Proving Temple's hypothesis for ¹Σg⁺, ³Σu⁺ and ¹Σu⁺ in two electrons on charges 1/2, 3/2 and 1/2 (line, R = 1.5 bohr)

Two electrons move in the continuum around fixed point charges: X(1), X(2) and X(3) lie on a line in that order, with spacing R, where R = 1.5. In atomic units Ĥ = h₁ + h₂ + 1/r₁₂, with h = −∇²/2 − (1/2)/r_X(1) − (3/2)/r_X(2) − (1/2)/r_X(3). Energies omit the Coulomb energy among the centres, 2·(3/4)/1.5 + (1/4)/3 ≈ 1.083. The point group is D∞h, of whose rotations about the z axis only multiples of 45° are used to sort the states. In each of the sectors ¹Σg⁺ (totally symmetric), ³Σu⁺ (transforming like z) and ¹Σu⁺, the levels are E₀ ≤ E₁ ≤ …, with each multiplet counted once. How much repulsion must a bound on E₁ keep for Temple's inequality to bound E₀?

Bounds are rounded outwards (lower ones and ρ down, upper ones up). Gaps and widths come from the printed numbers, and the gaps are rounded up.

For a normalized ψ of K symmetrized correlated Gaussians, λ = ⟨Ĥ⟩ is an upper bound and r = (Ĥ − λ)ψ is the residual. If λ < ρ ≤ E₁, then (Ĥ − E₀)(Ĥ − ρ) ≥ 0, which gives Temple's E₀ ≥ λ − ‖r‖²/(ρ − λ). Even with half its kinetic energy, h is certified to stay above −3. So with T the electrons' kinetic energy and any s > 0, Ĥ + c ≥ (T + s)/2 for c = 6 + s/2. Dividing the product by Ĥ + c discounts the residual's short wavelengths, and gives the weighted bound E₀ ≥ λ − μ(ρ + c)/(ρ − λ) for a certified μ ≥ 2⟨r|(T + s)⁻¹|r⟩. Both norms are rounded up far enough to cover the rounding of λ.

The states of h below −0.159 are counted by the eigenvalues above 1 of its Birman–Schwinger kernel. Expanding that in 1518 Sturmians, with a bound on the rest, shows that eigenvalue number 31 is at most 0.913, so there are only 30: 6×σg + 4×σu + 4×πu + 2×πg + 2×δg + δu + φu. Gaussian orbitals |i⟩ approximate those, and 3×σu + 3×σg + 2×πu + πg + δg more, marked °, allow for correlation. Bounds on their residuals prove h ≥ Σ eᵢ|i⟩⟨i| − 0.159(1 − P), where P projects on all 44. These are the main ones used below, with their radius about the centre of charge, their mean inverse distance from each kind of centre (which shows where they sit) and their e:

orbital | √⟨r²⟩ | ⟨1/r_X(1)⟩ | ⟨1/r_X(2)⟩ | e
1σg | 1.09 | 0.67 | 1.54 | −1.7801
1σu | 2.24 | 0.67 | 0.58 | −0.8330
2σg | 3.18 | 0.41 | 0.55 | −0.6241
3σg | 4.1 | 0.35 | 0.31 | −0.3810
2σu | 5.4 | 0.27 | 0.26 | −0.3499
4σg | 6.6 | 0.20 | 0.25 | −0.2977
3σu | 7.4 | 0.17 | 0.16 | −0.1998
4σu | 9.9 | 0.15 | 0.15 | −0.1951
8σg° | 4.7 | 0.50 | 0.61 | −0.0008
9σg° | 1.8 | 0.71 | 2.30 | 1.1091

Without repulsion a configuration has its bare energy, the sum of its e. A state with an electron outside P is only known to lie above −1.7801 − 0.159 = −1.9391, a ceiling on every bound from these orbitals. Bazley's projection restores part of the repulsion: by Cauchy–Schwarz, 1/r₁₂ is at least the operator that is (Q r₁₂ Q)⁻¹ on a set Q of configurations and 0 elsewhere, so that replacement lowers every level. A bound is set either by an eigenvalue of the matrix inside Q or by something left outside. Q starts from the lowest two configurations. Each later step adds the lowest one outside if that holds the bound down, and otherwise the one that gains most at that step. The first few give a certificate: with their bare energies D on a diagonal and a rounded matrix M ≥ Q r₁₂ Q, completing squares in D + M⁻¹ − x leaves as many negative ones as there are eigenvalues below x. That is done with the exact M⁻¹ and shown rounded, without terms under 0.0005, and rounding M and x can leave it a little below the table's row for the same configurations. The conclusions use each table's last row, and not these short certificates. Each table also shows how far below λ the two bounds on E₀ fall with that ρ, rounded up.

¹Σg⁺ has 9·10/2 (σg⊗σg) + 7·8/2 (σu⊗σu) + 6·7/2 (πu⊗πu) + 3·4/2 (πg⊗πg) + 3·4/2 (δg⊗δg) + 1·2/2 (δu⊗δu) + 1·2/2 (φu⊗φu) = 108 configurations. With K = 256 (90 s), λ = −2.719074208, ‖r‖² = 0.0163, s = 2, c = 7 and μ = 1.30×10⁻⁷.

added to Q | its bare energy | ρ set by | ρ | ρ − λ | Temple gap | weighted gap
nothing |  | 1σg 2σg | −2.405 | 0.314074208 | 0.0519 | 0.000001902
(1σg)² | −1.7801 − 1.7801 = −3.5602 | 1σg 2σg | −2.405 | 0.314074208 | 0.0519 | 0.000001902
1σg 2σg | −1.7801 − 0.6241 = −2.4042 | 1σg 3σg | −2.162 | 0.557074208 | 0.0293 | 0.000001130
1σg 3σg | −1.7801 − 0.3810 = −2.1611 | 1σg 4σg | −2.078 | 0.641074208 | 0.0255 | 0.000000999
1σg 4σg | −1.7801 − 0.2977 = −2.0778 | Q's matrix | −2.052 | 0.667074208 | 0.0245 | 0.000000965
1σg 9σg° | −1.7801 + 1.1091 = −0.6710 | Q's matrix | −2.047 | 0.672074208 | 0.0243 | 0.000000959
1σg 8σg° | −1.7801 − 0.0008 = −1.7809 | Q's matrix | −2.044 | 0.675074208 | 0.0242 | 0.000000955
all 108 |  | Q's matrix | −2.029 | 0.690074208 | 0.0237 | 0.000000937

Dropping the repulsion already gives ρ > λ. For the first three, with x = −2.049:

rows of M | rows of M⁻¹, to four decimals | diagonal of D + M⁻¹ − x
1.393  −0.448  −0.011 | 0.7535  0.1107  0.0083 | −0.7577
−0.448  3.067  −0.222 | 0.1107  0.3436  0.0196 | −0.0116
−0.011  −0.222  3.946 | 0.0083  0.0196  0.2545 | 0.1424

The quadratic form is about −0.758(v₁ − 0.146v₂ − 0.011v₃)² + 0.143(v₃ + 0.146v₂)² + 0.0016v₂². Outside Q nothing is below 1σg 4σg at −2.0778, so E₁ ≥ −2.0778.

³Σu⁺ has 9·7 (σg⊗σu) + 6·3 (πu⊗πg) + 3·1 (δg⊗δu) = 84 configurations. With K = 256 (87 s), λ = −2.17732415, ‖r‖² = 0.0146, s = 2, c = 7 and μ = 3.53×10⁻⁷.

added to Q | its bare energy | ρ set by | ρ | ρ − λ | Temple gap | weighted gap
nothing |  | 1σg 2σu | −2.130 | 0.04732415 | 0.309 | 0.00003633
1σg 1σu | −1.7801 − 0.8330 = −2.6131 | 1σg 2σu | −2.130 | 0.04732415 | 0.309 | 0.00003633
1σg 2σu | −1.7801 − 0.3499 = −2.1300 | 1σg 3σu | −1.980 | 0.19732415 | 0.0740 | 0.00000899
1σg 3σu | −1.7801 − 0.1998 = −1.9799 | 1σg 4σu | −1.976 | 0.20132415 | 0.0726 | 0.00000881
1σg 4σu | −1.7801 − 0.1951 = −1.9752 | ceiling | −1.940 | 0.23732415 | 0.0616 | 0.00000753

Dropping the repulsion already gives ρ > λ. For the first three, with x = −1.928:

rows of M | rows of M⁻¹, to four decimals | diagonal of D + M⁻¹ − x
2.49  −0.54  −0.03 | 0.4109  0.0426  0.0022 | −0.2742
−0.54  5.21  −0.07 | 0.0426  0.1964  0.0021 | −0.0056
−0.03  −0.07  7.07 | 0.0022  0.0021  0.1415 | 0.0896

The quadratic form is about −0.274(v₁ − 0.155v₂ − 0.008v₃)² + 0.0896(v₃ + 0.027v₂)² + 0.0009v₂². Outside Q nothing is below 1σg 4σu at −1.9752, so E₁ ≥ −1.9752.

¹Σu⁺ has 9·7 (σg⊗σu) + 6·3 (πu⊗πg) + 3·1 (δg⊗δu) = 84 configurations. With K = 256 (87 s), λ = −2.1021182, ‖r‖² = 0.0184, s = 2, c = 7 and μ = 4.41×10⁻⁷.

added to Q | its bare energy | ρ set by | ρ | ρ − λ | Temple gap | weighted gap
nothing |  | 1σg 2σu | −2.130 | −0.0278818 | no bound | no bound
1σg 1σu | −1.7801 − 0.8330 = −2.6131 | 1σg 2σu | −2.130 | −0.0278818 | no bound | no bound
1σg 2σu | −1.7801 − 0.3499 = −2.1300 | 1σg 3σu | −1.980 | 0.1221182 | 0.151 | 0.0000182
1σg 3σu | −1.7801 − 0.1998 = −1.9799 | 1σg 4σu | −1.976 | 0.1261182 | 0.146 | 0.0000176
1σg 4σu | −1.7801 − 0.1951 = −1.9752 | ceiling | −1.940 | 0.1621182 | 0.114 | 0.0000138

In this order it takes two configurations to lift ρ above λ. For the first three, with x = −1.912:

rows of M | rows of M⁻¹, to four decimals | diagonal of D + M⁻¹ − x
2.12  −0.65  −0.04 | 0.4907  0.0616  0.0034 | −0.2104
−0.65  5.18  −0.07 | 0.0616  0.2008  0.0023 | −0.0172
−0.04  −0.07  7.07 | 0.0034  0.0023  0.1415 | 0.0736

The quadratic form is about −0.210(v₁ − 0.293v₂ − 0.016v₃)² + 0.0736(v₃ + 0.045v₂)² + 0.0007v₂². Outside Q nothing is below 1σg 4σu at −1.9752, so E₁ ≥ −1.9752.

Below, E₀ is enclosed by λ and the smallest gap. Separate Ritz calculations bound E₁ from above. The width of E₀'s enclosure is given relative to the ionization energy (the ion's ground energy, from a separate trial function, less this level's upper bound: −1.780 + 2.719 = 0.939 for ¹Σg⁺, −1.780 + 2.177 = 0.397 for ³Σu⁺, −1.780 + 2.102 = 0.322 for ¹Σu⁺).

sector | leading configurations of E₀ → E₁ (uncertified) | E₀ | width | E₁ | E₁ − E₀
¹Σg⁺ | (1σg)² (91%) → 1σg 2σg (60%) | [−2.719075145, −2.719074208] | 0.00010% | [−2.029, −2.021] | [0.690, 0.699]
³Σu⁺ | 1σg 1σu (93%) → not identified | [−2.17733168, −2.17732415] | 0.0019% | [−1.94, −1.925] | [0.237, 0.253]
¹Σu⁺ | 1σg 1σu (79%) → not identified | [−2.1021320, −2.1021182] | 0.0043% | [−1.94, −1.912] | [0.162, 0.191]

The second Ritz value of ψ's Gaussians, −2.011 in ¹Σg⁺, is above E₁ and would be a false ρ. The lowest triplet is ³Σu⁺, as the same methods give ³Σg⁺ ≥ −2.0749, ³Πu ≥ −2.0551 and at least −1.9391 in every other sector.